The third electron miniband of a GaAs/AlGaAs superlattice with eight layers in 30 nm

At zero in-plane momentum, an electron's envelope u(z) has H = −(d/dz) p (d/dz) + V, with p = (38.1/m) meV nm² for a relative mass m. These model layers repeat without end:

layer | material | d (nm) | V (meV) | m
1 | Al0.2Ga0.8As | 2 | 165 | 0.084
2 | GaAs | 6 | 0 | 0.067
3 | Al0.1Ga0.9As | 3 | 85 | 0.075
4 | Al0.2Ga0.8As | 3.5 | 165 | 0.084
5 | GaAs | 5 | 0 | 0.067
6 | Al0.1Ga0.9As | 3 | 85 | 0.075
7 | Al0.2Ga0.8As | 3.5 | 165 | 0.084
8 | GaAs | 4 | 0 | 0.067

Enclose miniband 3 for all Bloch vectors, in meV.

All bounds are rounded outwards (lower ones down, upper ones up). Widths, gaps and percentages come from the printed bounds.

A free (Neumann) cut lets u jump, so it can only lower the levels. A hard (Dirichlet) one forces u = 0, and can only raise them. Neither leaves any dependence on the Bloch vector. Cutting all eight interfaces leaves boxes with levels V + p(jπ/d)², from j = 0 if free and j = 1 if hard. Here p ≈ 453.57, 568.7, 508.0, 453.57, 568.7, 508.0, 453.57, 568.7 and pπ²/d² ≈ 1119, 155.9, 557.1, 365.4, 224.5, 557.1, 365.4, 350.8. Rounded outwards, the free levels start 0, 0, 0, 85 and the hard ones 156, 225, 351, 531.

Cutting through the middles of layers 1, 4 and 7 leaves three wells.

between layers | lowest free levels ≥ | lowest hard levels ≤
1 and 4 | 36.5, 132.4 | 57.4, 200.3
4 and 7 | 49.1, 148.8 | 63.3, 215.6
7 and 1 | 55.0, 234.2 | 124.3, 500.4

Sorted, these put miniband 3 in [55.0, 124.3] and miniband 4 above 132.4, which proves a gap between them.

Each level is certified by a count. A layer's solution with end values u and w gives ⟨H − E⟩ = a(u² + w²) − 2buw, where q = √(|E − V|/p), a = pq cot qd and b = pq/sin qd (hyperbolic if E < V). Adding these forms gives an exact Schur complement, a cyclic matrix in which neighbouring interfaces couple by −b (the last by +b if u is antiperiodic). So the levels below E number Σ ⌊qd/π⌋, over layers with E > V, plus that matrix's negative pivots (Wittrick–Williams).

By Floquet theory the bottom of miniband 3 is the third periodic level. At E = 83.5, with p and q unrounded in the later columns:

layer | E − V | q | qd | a | b
1 | −81.5 | 0.4239 | 0.848 | 278.68 | 201.74
2 | 83.5 | 0.3832 | 2.299 | −194.37 | 292.00
3 | −1.5 | 0.0543 | 0.163 | 170.83 | 168.59
4 | −81.5 | 0.4239 | 1.484 | 213.12 | 91.95
5 | 83.5 | 0.3832 | 1.916 | −78.35 | 231.56
6 | −1.5 | 0.0543 | 0.163 | 170.83 | 168.59
7 | −81.5 | 0.4239 | 1.484 | 213.12 | 91.95
8 | 83.5 | 0.3832 | 1.533 | 8.29 | 218.06

From the interface before layer 1, the diagonal is 286.97, 84.31, −23.54, 383.95, 134.77, 92.48, 383.95, 221.41 and the corner entry −218.06. These rounded entries have pivots 287, −57.5, 1459, 364, 112, −388, 457, 0.39, of the same signs as the exact ones, so the count is 0 + 2 = 2 and the bottom is above 83.5.

The top of miniband 3 is the third antiperiodic level. At E = 85.3:

layer | E − V | q | qd | a | b
1 | −79.7 | 0.4192 | 0.838 | 277.585 | 202.247
2 | 85.3 | 0.3873 | 2.324 | −206.420 | 301.854
3 | 0.3 | 0.0243 | 0.073 | 169.033 | 169.483
4 | −79.7 | 0.4192 | 1.467 | 211.484 | 92.605
5 | 85.3 | 0.3873 | 1.937 | −84.339 | 235.838
6 | 0.3 | 0.0243 | 0.073 | 169.033 | 169.483
7 | −79.7 | 0.4192 | 1.467 | 211.484 | 92.605
8 | 85.3 | 0.3873 | 1.549 | 4.756 | 220.293

From the interface before layer 1, the diagonal is 282.341, 71.165, −37.387, 380.517, 127.145, 84.694, 380.517, 216.240 and the corner entry 220.293. These rounded entries have pivots 282, −73.7, 1199, 357, 103, −455, 444, −0.38, of the same signs as the exact ones, so the count is 0 + 3 = 3 and the top is below 85.3.

Bisecting on the same count gives the levels for each choice of cut:

cut at | bottom ≥ | top ≤ | excess over the last row's width | time
every interface | 0 | 351 | 2.0×10⁴% | –
every barrier | 55.0 | 124.3 | 3906% | 0.7 s
middle of layer 1 only | 63.4 | 103.1 | 2195% | 0.2 s on average
middle of layer 2 only | 56.1 | 132.6 | 4322% | –
middle of layer 3 only | 81.0 | 91.6 | 513% | –
middle of layer 4 only | 83.37 | 85.27 | 9.8% | –
middle of layer 5 only | 64.1 | 147.3 | 4709% | –
middle of layer 6 only | 82.14 | 85.27 | 81% | –
middle of layer 7 only | 75.9 | 95.0 | 1004% | –
middle of layer 8 only | 80.0 | 149.5 | 3917% | –
no cut | 83.54 | 85.27 | – | 0.1 s

The free cut in layer 1 loses about 20 at the bottom. Adding γu² just after it and subtracting γu² just before it changes nothing in the uncut crystal, but makes the bound 77.13 at γ = −150, 83.52 at γ = −300 and 67.19 at γ = −600 meV nm. These γ are chosen from the uncut crystal's edge state, as about half, once and twice its p(du/dz)/u ≈ −298 there.

With no cut, the bottom is also at most 83.55 and the top at least 85.26, so the width lies in [1.71, 1.73]. Miniband 2 ends in [56.09, 56.10], so the gap below lies in [27.44, 27.46]. Miniband 4 starts in [150.63, 150.64], so the gap above lies in [65.36, 65.38].